A one-particle bond with moving nuclei: (p, p, π⁻)

With rounded mass ratios and Coulomb forces alone, (p, p, π⁻) has masses 6.7, 6.7 and 1 and charges 1, 1 and −1. In the 3D continuum (ħ = 1),
H = 5p₁²/67 + 5p₂²/67 + p₃²/2 + 1/r₁₂ − 1/r₁₃ − 1/r₂₃.
E is the bottom of the spectrum at zero total momentum, with no exchange symmetry imposed.

Final and intermediate bounds are rounded outwards (lower ones down, upper ones up) unless uncertified, with their coefficients and those of P rounded in the safe direction. The gap comes from the printed bounds.

1. Trial states. Any state's mean energy bounds E from above. With R = r₁₂, take ψ² = Rⁿ exp(−r₁₃ − r₂₃ − (b − 1)R). Integrating out particle 3 leaves R the weight (3 + 3R + R²)Rⁿ⁺²e^(−bR), and a factor 1/r₁₃ replaces the bracket by 3 + 3R. Below, the integrals are in units of n!/bⁿ⁺¹. By parts, ψ = e^(−F) has ⟨pᵢ²⟩ = ⟨∇ᵢ²F⟩/2. With ⟨1/r₂₃⟩ = ⟨1/r₁₃⟩, that gives ⟨p₃²⟩ = ⟨1/r₁₃⟩ and ⟨p₁²⟩ = ⟨p₂²⟩ = ⟨2/r₁₃ + 2(b − 1)/R − n/R²⟩/4. The kinetic energy is T = (77/134)⟨1/r₁₃⟩ + (2(b − 1)⟨1/R⟩ − n⟨1/R²⟩)/26.8, and the net attraction is V = 2⟨1/r₁₃⟩ − ⟨1/R⟩. The best dilation gives −V²/(4T). A scan up to n = 24 suggests the last of these:
n = 0, b = 1.04: the norm is 6/1.04² + 18/1.04³ + 24/1.04⁴ ≈ 42.0646, and ⟨1/r₁₃⟩ ≈ (6/1.04² + 18/1.04³)/42.0646 ≈ 0.51229 and ⟨1/R⟩ ≈ (3/1.04 + 6/1.04² + 6/1.04³)/42.0646 ≈ 0.32726.
So T ≤ 0.29536, V ≥ 0.69732 and E ≤ −0.69732²/(4·0.29536) ≤ −0.4115.
n = 1, b = 1.4: the norm is 18/1.4² + 72/1.4³ + 120/1.4⁴ ≈ 66.65973, and ⟨1/r₁₃⟩ ≈ (18/1.4² + 72/1.4³)/66.65973 ≈ 0.531396, ⟨1/R⟩ ≈ (6/1.4 + 18/1.4² + 24/1.4³)/66.65973 ≈ 0.333271 and ⟨1/R²⟩ ≈ (3 + 6/1.4 + 6/1.4²)/66.65973 ≈ 0.155220.
So T ≤ 0.30952, V ≥ 0.72952 and E ≤ −0.72952²/(4·0.30952) ≤ −0.4298.
n = 4, b = 2.4: the norm is 90/2.4² + 630/2.4³ + 1680/2.4⁴ ≈ 111.834, and ⟨1/r₁₃⟩ ≈ (90/2.4² + 630/2.4³)/111.834 ≈ 0.54722, ⟨1/R⟩ ≈ (15/2.4 + 90/2.4² + 210/2.4³)/111.834 ≈ 0.33144 and ⟨1/R²⟩ ≈ (3 + 15/2.4 + 30/2.4²)/111.834 ≈ 0.12928.
So T ≤ 0.32978, V ≥ 0.76300 and E ≤ −0.76300²/(4·0.32978) ≤ −0.4413.

2. Fixed nuclei, from below. Dropping p₁² and p₂² can only lower E (Brattsev and Epstein). With r₁ and r₂ for r₁₃ and r₂₃, E is at least the least value of ε + 1/R, where ε is the lowest level of h = −∇²/2 − 1/r₁ − 1/r₂ with centres R apart. Put ξ = (r₁ + r₂)/R, η = (r₂ − r₁)/R, x = η² and ψ = (ξ + c)^σ·e^(−pξ)P(x), with σ = 2R/(2p) − 1. Then hψ/ψ + 2p²/R² = (GP/P − f)/(2r₁r₂), where y = 1/(ξ + c),
f = σ[2pc + σ + 1 − 2(p(c² − 1) + cσ)y + (σ − 1)(c² − 1)y²] and GP = (1 − x)(p²P − 2P′ − 4xP″) + 4xP′.
By Barta's inequality, P > 0 and GP ≥ P·max f prove that h is at least −2p²/R². P comes from the power series, and a polynomial is nonnegative on [0, 1] if its coefficients' running sums are.
R = 1.4, p = 1.14: σ = 2.8/2.28 − 1 ≈ 0.22807, and c = 0.9 gives f ≤ 0.749 + 0.006y + 0.034y² ≤ 0.762 for 0 < y ≤ 1/1.9. P = 1 + 0.26x has GP − 0.762P = 0.0176 + 0.400176x − 0.337896x² ≥ 0. So R²ε ≥ −2.5992.
R = 3.6, p = 2.35: σ = 7.2/4.7 − 1 ≈ 0.53191, and c = 0.9 gives f ≤ 3.065 − 0.034y + 0.048y² ≤ 3.065 for 0 < y ≤ 1/1.9. P = 1 + 1.22x + 0.4x² has GP − 3.065P = 0.0175 − 0.00435x + 2.24555x² − 2.209x³ ≥ 0. So R²ε ≥ −11.045.
R = 8.8, p = 4.89: σ = 17.6/9.78 − 1 ≈ 0.79959, and c = 0.9 gives f ≤ 8.477 + 0.335y + 0.031y² ≤ 8.662 for 0 < y ≤ 1/1.9. P = 1 + 7.625x + 11.51x² + 7.446x³ + 2.697x⁴ + 0.636x⁵ has GP − 8.662P = 0.0001 − 0.0000875x + 0.0188885x² + 0.0239736x³ + 0.0240231x⁴ + 15.1681299x⁵ − 15.2080956x⁶ ≥ 0. So R²ε ≥ −47.8242.

3. Between those distances. R²ε is concave, since in units of R the operator R²h is linear in R. So it lies above its chords, and for U = ε + 1/R:
R ≤ 0.73: the united atom gives R²ε ≥ −2R², and U ≥ −0.631.
0.73 to 1.4: R²ε ≥ 0.605 − 2.289R, so U ≥ 0.605/R² − 1.289/R ≥ −0.687, with the minimum at R ≈ 0.939.
1.4 to 3.6: R²ε ≥ 2.775 − 3.839R, so U ≥ 2.775/R² − 2.839/R ≥ −0.727, with the minimum at R ≈ 1.95.
3.6 to 8.8: R²ε ≥ 14.417 − 7.073R, so U ≥ 14.417/R² − 6.073/R ≥ −0.640, with the minimum at R ≈ 4.75.
R ≥ 8.8: ε rises with R (Lieb and Simon), so U ≥ −47.8242/8.8² ≥ −0.618.
So E ≥ −0.727.

Result: −0.727 ≤ E ≤ −0.4413. The gap is 64.7% of the trial state's total binding, 0.4413. The continuum starts with the atom of particles 1 and 3, at −(67/77)·1²/2 = −67/154. So the system is bound by at least 0.00623, which the states with n = 0 and n = 1 fail to prove. The exact fixed-nucleus curve, which guided each R and p, would give −0.603 as the lower bound (uncertified).